Ising model on the spinel cation lattice, with J₁, J₂, J₃, J₄, J₅ and J₆

The infinite spinel cation lattice has sites (1,1,−3), (3,−1,−1) of type A and (0,0,0), (2,2,0), (2,0,2), (0,2,2) of type B, repeated with periods (4,4,0), (4,0,4) and (0,4,4), with metric R² = x² + y² + z². Each site has a spin σ = ±1, and H = Σ J σᵢσⱼ, counting each pair once, with couplings labelled by symmetry class.

class | R² | example | pairs per site
1 | 8 | (0,0,0) to (2,2,0), B–B | 2
2 | 11 | (−3,1,1) to (0,0,0), A–B | 4
3 | 12 | (−1,3,−1) to (−3,1,1), A–A | 2/3
4 | 24 | (0,0,0) to (4,−2,2), B–B | 4
5 | 27 | (5,1,1) to (0,0,0), A–B | 4
6 | 32 | (1,−3,1) to (−3,1,1), A–A | 2

Bound the ground-state energy per site, E₀, for (J₁, J₂, J₃, J₄, J₅, J₆) = (10, −1, −6, −4, 4, −2), (10, −4, 7, −2, −1, −3), (10, 2, −4, −1, 1, 5), (10, −11, 8, 11, −6, 9) and (6, −2, −2, −1, −1, 3).

With spatial averages C = ⟨σᵢσⱼ⟩, the energy per site is E = 2J₁C₁ + 4J₂C₂ + (2/3)J₃C₃ + 4J₄C₄ + 4J₅C₅ + 2J₆C₆. An inequality that holds in every state of a small cluster can be averaged over all the cluster's symmetry images. That makes it a linear constraint on these moments in any configuration, periodic or not. Below, a, b, c, … are the values on a cluster's sites, in order, and brackets give the classes of their pairs. Each step adds a constraint that the last optimum violates, and minimizes E again. The steps were picked from a wider search, with the final certificate known.

For (10, −1, −6, −4, 4, −2), E = 20C₁ − 4C₂ − 4C₃ − 16C₄ + 16C₅ − 4C₆. Term by term, E ≥ −64 at the moments (C₁, C₂, C₃, C₄, C₅, C₆) = (−1, 1, 1, 1, −1, 1).
On the triangle a (0,0,0), b (2,2,0), c (4,−2,2) [ab in class 1; ac, bc in 4], ⟨(a+b−c)²⟩ = 3 + 2C₁ − 4C₄ ≥ 1, as the sum is odd, so L₁ = 1 + C₁ − 2C₄ ≥ 0. It was −2 at the last optimum; now linear programming gives E ≥ −48 at (−1, 1, 1, 0, −1, 1).
On the triangle a (0,0,0), b (5,1,1), c (0,2,2) [ac in 1; ab, bc in 5], (a+b+c)² ≥ 1 gives L₂ = 1 + C₁ + 2C₅ ≥ 0. It was −2; now E ≥ −32 at (−1, 1, 1, 0, 0, 1).
On (3,−1,−1), (0,0,0), (5,1,1) [ab in 2; ac in 3; bc in 5], (b+c−a)² ≥ 1 gives L₃ = 1 − C₂ − C₃ + C₅ ≥ 0. It was −1; now E ≥ −28 at (−1, 1, 0, 0, 0, 1).
On (0,0,0), (2,2,0), (2,0,2) [all pairs in class 1], (a+b+c)² ≥ 1 gives L₄ = 1 + 3C₁ ≥ 0. It was −2; now E ≥ −24 at (−1/3, 1, −1/3, 1/3, −1/3, 1).
On (0,0,0), (1,−3,1), (5,1,1) [ab in 2; ac in 5; bc in 6], (a−b+c)² ≥ 1 gives L₅ = 1 − C₂ + C₅ − C₆ ≥ 0. It was −4/3, but (−1/3, −1/3, 1, 1/3, −1/3, 1) still reaches −24.
On a (0,0,0), b (2,2,0), c (−3,1,1), d (2,0,2), e (0,2,2) [ab, ad, ae, bd, be, de in 1; ac, ce in 2; bc, cd in 5], ⟨(a+b+c+d+e)²⟩ = 5 + 12C₁ + 4C₂ + 4C₅ ≥ 1, so L₆ = 1 + 3C₁ + C₂ + C₅ ≥ 0. It was −2/3; now E ≥ −22 at (0, −1/2, 1, 1/2, −1/2, 1).
The certificate is E + 22 = 8L₁ + 3L₂ + 4L₃ + 3L₅ + 3L₆ + (1 − C₆), in which no term is negative. From above, a search of periodic cells suggests σ = −1 only at (4,2,−2), (3,−1,−1), (−1,3,−1), (0,0,0), (5,1,1), (1,5,1), (−2,4,2), (−1,−1,3), (3,3,3), (2,−2,4), (1,1,5), (5,5,5), with periods (8,0,0), (0,8,0), (0,0,8) (24-site cell). Per cell 24 of 48, 72 of 96, 0 of 16, 24 of 96, 72 of 96 and 0 of 48 pairs are antiparallel, which matches the optimum, so E₀ = −22.
Relative to the ordering energy (a uniformly random configuration’s energy minus this one’s), 22, the gap went 191%, 118%, 45%, 27%, 9.1%, 9.1%, 0, and dropping one constraint reopens it to 45% (L₁), 9.1% (L₂), 9.1% (L₃), 9.1% (L₅) or 9.1% (L₆). For general couplings the multipliers are −2J₄ on L₁, 3J₂ + 3J₅ − J₁ − J₄ on L₂, −2J₃/3 on L₃, (3J₁ − 15J₂ + 2J₃ + 3J₄ − 3J₅)/3 on L₅, J₁ − J₂ + J₄ − J₅ on L₆ and (15J₂ + 3J₅ − 3J₁ − 2J₃ − 3J₄ − 6J₆)/3 on (1 − C₆). Varying J₆ alone, the proof holds for J₆ ≤ −3/2.

For (10, −4, 7, −2, −1, −3), E = 20C₁ − 16C₂ + (14/3)C₃ − 8C₄ − 4C₅ − 6C₆. With L₁ to L₆, E ≥ −40 at (−1/3, 1, −1, 1/3, 1, 1).
On (0,0,0), (−3,1,1), (0,2,2) [ac in 1; ab, bc in 2], (a−b+c)² ≥ 1 gives L₇ = 1 + C₁ − 2C₂ ≥ 0. It was −4/3; now E ≥ −88/3 at (−1/3, 1/3, −1, 1/3, 1, 1).
On the sites of L₃, (a−b+c)² ≥ 1 gives L₈ = 1 − C₂ + C₃ − C₅ ≥ 0. It was −4/3; now E ≥ −212/9 at (−1/3, 1/3, −1/3, 1/3, 1/3, 1).
On the sites of L₆, ⟨(a+b−c+d+e)²⟩ = 5 + 12C₁ − 4C₂ − 4C₅ ≥ 1, so L₉ = 1 + 3C₁ − C₂ − C₅ ≥ 0. It was −2/3; now E ≥ −20 at (−1/3, 1/3, −1, 1/3, −1/3, 1/3).
The certificate is E + 20 = 4L₁ + 6L₅ + (14/3)L₈ + (16/3)L₉. Take σ = −1 only where 2x + y ≡ 0, 2, 3, 7 mod 8 (12-site cell). Per cell 16 of 24, 24 of 48, 8 of 8, 16 of 48, 24 of 48 and 0 of 24 pairs are antiparallel, and the moments are (−1/3, 0, −1, 1/3, 0, 1), so E₀ = −20.
Relative to the ordering energy, 20, the gap went 100%, 47%, 18%, 0, and dropping one constraint reopens it to 27% (L₁), 20% (L₅), 25% (L₈) or 18% (L₉). The simpler choice of σ = −1 only where x ≡ 2, 3 mod 4 (6-site cell) has moments (−1/3, 0, −1, −1/3, 0, 1), so the certificate's nonzero term is L₁ = 4/3, and it lies 4·(4/3) = 16/3 above the lower bound.

For (10, 2, −4, −1, 1, 5), E = 20C₁ + 8C₂ − (8/3)C₃ − 4C₄ + 4C₅ + 10C₆. With L₁ to L₉, E ≥ −74/3 at (−1/3, −1, 1, 1/3, 1, −1).
On (0,0,0), (1,−3,1), (−3,1,1) [ab, ac in 2; bc in 6], (a+b+c)² ≥ 1 gives L₁₀ = 1 + 2C₂ + C₆ ≥ 0. It was −2; now E ≥ −62/3 at (−1/3, 0, 1, 1/3, 0, −1).
On (1,1,−3), (1,−3,1), (−3,1,1) [all pairs in class 6], (a+b+c)² ≥ 1 gives L₁₁ = 1 + 3C₆ ≥ 0. It was −2; now E ≥ −46/3 at (−1/3, −1/3, 1, 1/3, 1/3, −1/3).
On (1,−3,1), (−3,1,1), (−1,−1,3) [ac, bc in 3; ab in 6], (a+b−c)² ≥ 1 gives L₁₂ = 1 − 2C₃ + C₆ ≥ 0. It was −4/3; now E ≥ −122/9 at (−1/3, −1/3, 1/3, 1/3, 1/3, −1/3).
On the centred tetrahedron a (5,−3,−3), b (1,1,−3), c (3,−1,−1), d (1,−3,1), e (5,1,1) [ac, bc, cd, ce in 3; ab, ad, ae, bd, be, de in 6], ⟨(a+b−c+d+e)²⟩ = 5 − 8C₃ + 12C₆ ≥ 1, so L₁₃ = 1 − 2C₃ + 3C₆ ≥ 0. It was −2/3; now E ≥ −38/3 at (−1/3, −1/3, 0, 1/3, 1/3, −1/3).
On a (1,1,−3), b (3,−1,−1), c (0,0,0), d (2,2,0), e (1,−3,1), f (5,1,1), g (2,0,2) [cd, cg, dg in 1; ac, ad, bc, bd, bg, ce, df, eg, fg in 2; ab, be, bf in 3; ag, cf, de in 5; ae, af, ef in 6], ⟨(a+b+c+d+e+f+g)²⟩ = 7 + 6C₁ + 18C₂ + 6C₃ + 6C₅ + 6C₆ ≥ 1, so L₁₄ = 1 + C₁ + 3C₂ + C₃ + C₅ + C₆ ≥ 0. It was −1/3; now E ≥ −12 at (−1/3, −1/6, 0, 1/3, 1/6, −1/3).
The certificate is E + 12 = 2L₁ + (11/3)L₆ + (5/3)L₉ + (1/3)L₁₁ + (7/3)L₁₃ + 2L₁₄. Take σ = −1 only at (1,1,−3), (−2,0,−2), (3,−1,−1), (−2,−2,0), (1,5,1), (2,0,2), (0,2,2), (3,3,3), (4,0,4), (−2,2,4), (0,−2,6), (0,0,8), with periods (8,0,0), (0,8,0), (4,4,8) (24-site cell). Per cell 32 of 48, 56 of 96, 8 of 16, 32 of 96, 40 of 96 and 32 of 48 pairs are antiparallel, which matches the optimum, so E₀ = −12.
Relative to the ordering energy, 12, the gap went 106%, 72%, 28%, 13%, 5.6%, 0, and dropping one constraint reopens it to 22% (L₁), 7.4% (L₆), 3.3% (L₁₁), 13% (L₁₃) or 5.6% (L₁₄). Dropping just L₉ costs nothing. As C₄ = 1/3 − (1/2)L₁ + (1/12)L₆ + (1/12)L₉, any configuration within ε of E₀ has 1/3 − (1/4)ε ≤ C₄ ≤ 1/3 + (1/20)ε.

For (10, −11, 8, 11, −6, 9), E = 20C₁ − 44C₂ + (16/3)C₃ + 44C₄ − 24C₅ + 18C₆. With L₁ to L₁₄, E ≥ −257/3 at (1/6, 7/12, 1/2, −1, 11/12, 0).
On (−4,2,−2), (0,0,0), (−2,4,2) [all pairs in class 4], (a+b+c)² ≥ 1 gives L₁₅ = 1 + 3C₄ ≥ 0. It was −2; now E ≥ −169/3 at (1/6, 7/12, 1/2, −1/3, 11/12, 0).
On a (0,0,0), b (2,2,0), c (1,−3,1), d (5,1,1), e (4,−2,2) [ab in 1; ac, bd, ce, de in 2; ae, be in 4; ad, bc in 5; cd in 6], ⟨(a+b−c−d+e)²⟩ = 5 + 2C₁ − 8C₂ + 4C₄ − 4C₅ + 2C₆ ≥ 1, so L₁₆ = 2 + C₁ − 4C₂ + 2C₄ − 2C₅ + C₆ ≥ 0. It was −8/3; now E ≥ −118/3 at (−1/3, 1/3, −1, −1/3, −1/3, −1/3).
On the sites of L₁₃, ⟨(a+b+c+d+e)²⟩ = 5 + 8C₃ + 12C₆ ≥ 1, so L₁₇ = 1 + 2C₃ + 3C₆ ≥ 0. It was −2; now E ≥ −1346/39 at (−1/13, −3/13, −3/13, −1/3, 1, −7/39).
On a (1,1,−3), b (0,0,0), c (2,2,0), d (1,−3,1), e (5,1,1), f (2,0,2), g (0,2,2) [bc, bf, bg, cf, cg, fg in 1; ab, ac, bd, ce, df, ef in 2; af, ag, be, cd, dg, eg in 5; ad, ae, de in 6], ⟨(b+c+f+g−a−d−e)²⟩ = 7 + 12C₁ − 12C₂ − 12C₅ + 6C₆ ≥ 1, so L₁₈ = 1 + 2C₁ − 2C₂ − 2C₅ + C₆ ≥ 0. It was −34/39; now E ≥ −308/9 at (−2/9, 5/18, −2/3, −1/3, 1/18, 1/9).
On a (−4,2,−2), b (−1,3,−1), c (0,0,0), d (−3,1,1), e (−2,4,2) [ab, ad, bc, be, cd, de in 2; bd in 3; ac, ae, ce in 4], ⟨(a−b+c−d+e)²⟩ = 5 − 12C₂ + 2C₃ + 6C₄ ≥ 1, so L₁₉ = 2 − 6C₂ + C₃ + 3C₄ ≥ 0. It was −4/3; now E ≥ −32 at (0, 1/6, 0, −1/3, 1/6, −1/3).
The certificate is E + 32 = (1/6)L₁₃ + 10L₁₅ + 4L₁₆ + (11/6)L₁₇ + 8L₁₈ + 2L₁₉. Take σ = −1 only at (0,−2,−2), (0,0,0), (2,0,2), (0,2,2), (−1,−1,3), (1,1,5), with periods (4,0,4), (4,0,−4), (0,8,0) (12-site cell). Per cell 12 of 24, 20 of 48, 4 of 8, 32 of 48, 20 of 48 and 16 of 24 pairs are antiparallel, which matches the optimum, so E₀ = −32.
Relative to the ordering energy, 32, the gap went 168%, 76%, 23%, 7.9%, 6.9%, 0, and dropping one constraint reopens it to 54% (L₁₅), 8.3% (L₁₆), 5.2% (L₁₇), 7.9% (L₁₈) or 6.9% (L₁₉). Dropping just L₁₃ costs nothing. For general couplings the multipliers are (J₁ − J₂ − J₃ + 5J₅ + 2J₆)/6 on L₁₃, (2J₁ + 2J₂ + 4J₄ + 2J₅)/3 on L₁₅, −2J₁ − 4J₅ on L₁₆, (J₂ + J₃ + 2J₆ − J₁ − J₅)/6 on L₁₇, 2J₁ + 2J₅ on L₁₈ and (2J₁ − 2J₂ + 6J₅)/3 on L₁₉. Varying J₂ alone, the proof holds for −22 ≤ J₂ ≤ −10.

For (6, −2, −2, −1, −1, 3), E = 12C₁ − 8C₂ − (4/3)C₃ − 4C₄ − 4C₅ + 6C₆. With L₁ to L₁₉, E ≥ −26/3 at (−1/3, 1/3, 0, 1/3, −1/3, −1/3).
On a (5,−3,−3), b (1,1,−3), c (3,−1,−1), d (0,0,0), e (2,2,0), f (1,−3,1), g (5,1,1), k (2,0,2), add these lines, whose means follow the arrows:
  2(de + dk + ek) → 6C₁
  −(bd + be + cd + ce + ck + df + eg + fk + gk) → −9C₂
  −ac → −C₃
  −(bk + dg + ef) → −3C₅
  ab + af + ag + bf + bg + fg → 6C₆
Over 2⁸ states the least sum is −5, so L₂₀ = 5 + 6C₁ − 9C₂ − C₃ − 3C₅ + 6C₆ ≥ 0. It was −1; now E ≥ −8 at (−1/3, 1/6, 0, 1/3, −1/6, −1/3).
The certificate is E + 8 = 2L₁ + (4/3)L₄ + (1/3)L₁₃ + L₁₈ + (2/3)L₂₀. Take σ = −1 only at (1,1,−3), (−2,0,−2), (3,−1,−1), (0,0,0), (2,2,0), (5,1,1), (4,−2,2), (−2,4,2), (3,3,3), (4,0,4), (−2,2,4), (0,−2,6), with periods (8,0,0), (0,8,0), (4,4,8) (24-site cell). Per cell 32 of 48, 40 of 96, 8 of 16, 32 of 96, 56 of 96 and 32 of 48 pairs are antiparallel, which matches the optimum, so E₀ = −8.
Relative to the ordering energy, 8, the gap went 8.3%, 0, and dropping one constraint reopens it to 33% (L₁), 2.8% (L₁₃) or 8.3% (L₂₀). Dropping just L₄ or L₁₈ costs nothing. The simpler choice of σ = +1 only at (3,−1,−1), (−2,−2,0), (5,1,1), (−6,0,2), (2,0,2), (0,2,2), (0,4,4), (0,0,8), with periods (4,0,4), (0,8,0), (−4,4,8) (18-site cell) has moments (−1/3, −2/9, 1/3, 2/9, 2/9, −1/9), so the certificate's nonzero terms are L₁ = 2/9, L₁₈ = 2/9 and L₂₀ = 10/3, and it lies 2·(2/9) + 2/9 + (2/3)·(10/3) = 26/9 above the lower bound.

The searches whose results were kept took 0.2 s, with candidate clusters and inequalities already listed.